Choosing moments to bound the energy of a C₁₂H₁₀ non-Kekulé diradical with one square and one hexagon in the Hubbard model

The molecule is C₁₂H₁₀, with the SMILES [CH2]c1cc2c(c([CH2])c1C=C)C=C2. Its 12 carbons, numbered in that order, have one π orbital each, and the 13 bonds are 1–2–…–7, 8–9–10, 11–12, 2–8, 4–12, 5–11 and 6–8. The Hamiltonian is H = −t Σ hᵢⱼ + U Σ nᵢ↑nᵢ↓, where hᵢⱼ = Σσ (c†ᵢσ cⱼσ + h.c.) hops along a bond. Here t = 1 and U = 1.5, so energies are in units of t.

E₀ is the lowest energy of this finite lattice model with 12 π electrons. Which of 11 families of constraints raise a lower bound on it most cheaply?

Bounds are rounded outwards (lower ones down, upper ones up), and in the table of candidates, shares between 1.5% and 2% are rounded down. Unless stated otherwise, gaps and percentages come from the printed numbers.

The Hückel levels are ±2.471, ±1.864, ±1.450, ±1.045, ±0.475 and 0 (twice), so 12 free electrons leave an open shell, with two in the two orbitals at 0, at a total of −14.61. With the interaction, the best determinant found, with Sᶻ = 1, gives E₀ ≤ −10.4855, and a Lanczos vector of spin 1 over 853,776 determinants gives E₀ ≤ −10.8946. Their difference, 0.4091, serves as the correlation energy.

A ground state makes the matrix ⟨A†B⟩ positive semidefinite for A, B in any list of operators, and has ⟨A†(Σnᵢ − 12)⟩ = 0, so the least ⟨H⟩ under these conditions is a lower bound. The first list has 1, cᵢσ, nᵢ, nᵢ↑nᵢ↓, cᵢ↑cᵢ↓, the spins Sᵢ and their adjoints. Averaging over spin rotations and particle–hole conjugation leaves 311 unknown moments, and the bound is −14.6105, which up to rounding is no better than dropping the interaction. No state has the optimal moments found. They make atom 2 empty, single and double with probabilities p₀ = 0.000, p₁ = 1.000 and p₂ = 0.000, for which Cauchy–Schwarz limits √(⟨h₁₂⟩² + ⟨h₂₃⟩² + ⟨h₂₈⟩²) to √(8p₁)(√p₀ + √p₂) = 0.00, yet they have √(1.460² + 0.890² + 0.943²) = 1.95.

At atom 2 the equations of motion are
  [c₂↑, H] = −c₁↑ − c₃↑ − c₈↑ + 1.5n₂↓c₂↑,
  [n₂↓c₂↑, H] = 1.5n₂↓c₂↑ − (n₂↓c₁↑ − S⁻₂c₁↓ + c†₁↓c₂↑c₂↓) − (n₂↓c₃↑ − S⁻₂c₃↓ + c†₃↓c₂↑c₂↓) − (n₂↓c₈↑ − S⁻₂c₈↓ + c†₈↓c₂↑c₂↓).
They suggest some of these 11 candidates, each taken together with adjoints, spin-rotated images and i ↔ j:
- Hubbard operators: nᵢ↓cᵢ↑ on the 12 atoms
- bond hops: c†ᵢσ cⱼσ′ on the 13 bonds
- bond pairs: cᵢσ cⱼσ′ on the 13 bonds
- spin-dressed electrons: Sᶻᵢcⱼ↑ + S⁻ᵢcⱼ↓ on the 13 bonds
- charge-dressed electrons: nᵢcⱼ↑ on the 13 bonds
- pair-dressed holes: c†ⱼ↓cᵢ↑cᵢ↓ on the 13 bonds
- exchange operators: Sᵢ·Sⱼ on the 13 bonds
- distant spin dressings: Sᶻᵢcₖ↑ + S⁻ᵢcₖ↓ on the 17 pairs i, k two bonds apart
- two-site density matrices: ρ ⪰ 0 on the 13 bonds
- three-site density matrices: ρ ⪰ 0 on the 19 connected triples
- stationarity conditions: ⟨[H, A†B]⟩ = 0, true of any eigenstate, for A and B of the form cᵢ↑ or nᵢ↓cᵢ↑

Each round tries every candidate left. The table gives the share of the remaining gap that it closes, and in brackets the moments that it adds. Of those that close at least 2% and a third of the round's largest share, the best per added moment is kept. A row ends when its family is kept. We stop after six rounds. Figures for sets whose bounds aren't printed use unrounded values.

candidate | round 1 | round 2 | round 3 | round 4 | round 5 | round 6
Hubbard operators | 84% (97) | 77% (84)
bond hops | 65% (421) | 50% (421) | 1.9% (421) | 5% (402) | 1% (364) | 2% (326)
bond pairs | 39% (156) | 16% (156) | 0% (156) | <0.1% (137) | 0% (137) | 1.8% (118)
spin-dressed electrons | 0% (280) | 46% (267) | 60% (397)
charge-dressed electrons | 54% (280) | 33% (267) | 13% (397) | 10% (633) | 8% (911) | 15% (816)
pair-dressed holes | 45% (248) | 21% (248) | 9% (378) | 10% (652) | 9% (930) | 18% (816)
exchange operators | 0% (208) | 0% (208) | 0% (208) | 0% (208) | 0% (208) | 0% (151)
distant spin dressings | 0% (417) | 10% (417) | 43% (581) | 31% (947)
two-site density matrices | 32% (13)
three-site density matrices | 58% (693) | 39% (680) | 14% (646) | 17% (551) | 5% (513)
stationarity conditions | 0% (132) | 0% (132) | 2% (94) | 1.7% (94) | 1.7% (94) | 5% (75)

round | added | moments | largest block | seconds for the kept set | E₀ ≥ | gap/correlation energy
1 | two-site density matrices | 324 | 13 | 0.4 | −13.4323 | 620%
2 | Hubbard operators | 408 | 24 | 0.4 | −11.4780 | 143%
3 | spin-dressed electrons | 805 | 50 | 0.9 | −11.1304 | 58%
4 | distant spin dressings | 1752 | 84 | 4.1 | −11.0564 | 40%
5 | three-site density matrices | 2265 | 84 | 11 | −11.0489 | 38%
6 | pair-dressed holes | 3081 | 110 | 21 | −11.0206 | 31%

The spin-dressed electrons work together with the two-site density matrices: they raise the bound by under 0.001 in round 1, but by 1.156 in round 2. Once the Hubbard operators are in, the gain from bond hops falls from 1.280 to 0.011. Leaving one family out of the final set multiplies its gap by 1.00 (two-site density matrices), 3.0 (Hubbard operators), 2.1 (spin-dressed electrons), 1.25 (distant spin dressings), 1.17 (three-site density matrices) and 1.22 (pair-dressed holes).

Here are some uncertified moments of the optima found, beside the trial state's. Some spin correlations are left out.

moment | round 1 | round 2 | round 6 | trial state
⟨n₁↑n₁↓⟩ | 0.056 | 0.102 | 0.133 | 0.147
⟨n₂↑n₂↓⟩ | 0.056 | 0.187 | 0.200 | 0.205
⟨n₃↑n₃↓⟩ | 0.063 | 0.155 | 0.183 | 0.187
⟨n₄↑n₄↓⟩ | 0.063 | 0.166 | 0.191 | 0.197
⟨n₅↑n₅↓⟩ | 0.038 | 0.130 | 0.169 | 0.177
⟨n₆↑n₆↓⟩ | 0.058 | 0.188 | 0.202 | 0.206
⟨n₇↑n₇↓⟩ | 0.058 | 0.093 | 0.121 | 0.130
⟨h₁₂⟩ | 1.253 | 1.352 | 1.340 | 1.382
⟨h₂₃⟩ | 1.140 | 0.935 | 0.911 | 0.876
⟨h₂₈⟩ | 0.960 | 0.914 | 0.943 | 0.925
⟨h₃₄⟩ | 1.319 | 1.385 | 1.456 | 1.485
⟨h₄₅⟩ | 0.754 | 0.754 | 0.758 | 0.747
⟨h₄,₁₂⟩ | 1.012 | 0.776 | 0.729 | 0.702
⟨h₅₆⟩ | 1.042 | 0.977 | 1.003 | 0.989
⟨S₁·S₂⟩ | – | – | −0.270 | −0.277
⟨S₂·S₃⟩ | – | – | −0.112 | −0.101
⟨S₂·S₈⟩ | – | – | −0.125 | −0.117
⟨S₃·S₄⟩ | – | – | −0.298 | −0.304
⟨S₄·S₅⟩ | – | – | −0.095 | −0.081
⟨S₄·S₁₂⟩ | – | – | −0.096 | −0.079

With the multipliers checked in interval arithmetic, the families kept give −11.0206 ≤ E₀ ≤ −10.8946. For other values of U, here is the bracket with the first list and Hubbard operators, and the share of it that one more family closes.

U | 1 | 2 | 4 | 8 | 16
E₀ ≤ | −12.016 | −9.888 | −6.896 | −4.017 | −2.116
E₀ ≥ | −12.395 | −10.667 | −8.192 | −5.391 | −3.064
bond hops | 0% | 0.2% | 1% | 2% | 1%
bond pairs | 0% | 0% | 0% | 0% | 0%
spin-dressed electrons | 60% | 59% | 56% | 56% | 58%
charge-dressed electrons | 12% | 14% | 16% | 17% | 16%
pair-dressed holes | 9% | 7% | 6% | 4% | 2%
exchange operators | 0% | 0% | 0% | 0% | 0%
distant spin dressings | 46% | 40% | 34% | 24% | 13%
two-site density matrices | 0% | 0% | 0% | 0% | 0%
three-site density matrices | 13% | 15% | 20% | 28% | 32%
stationarity conditions | 0% | 0% | 0% | 0% | 0%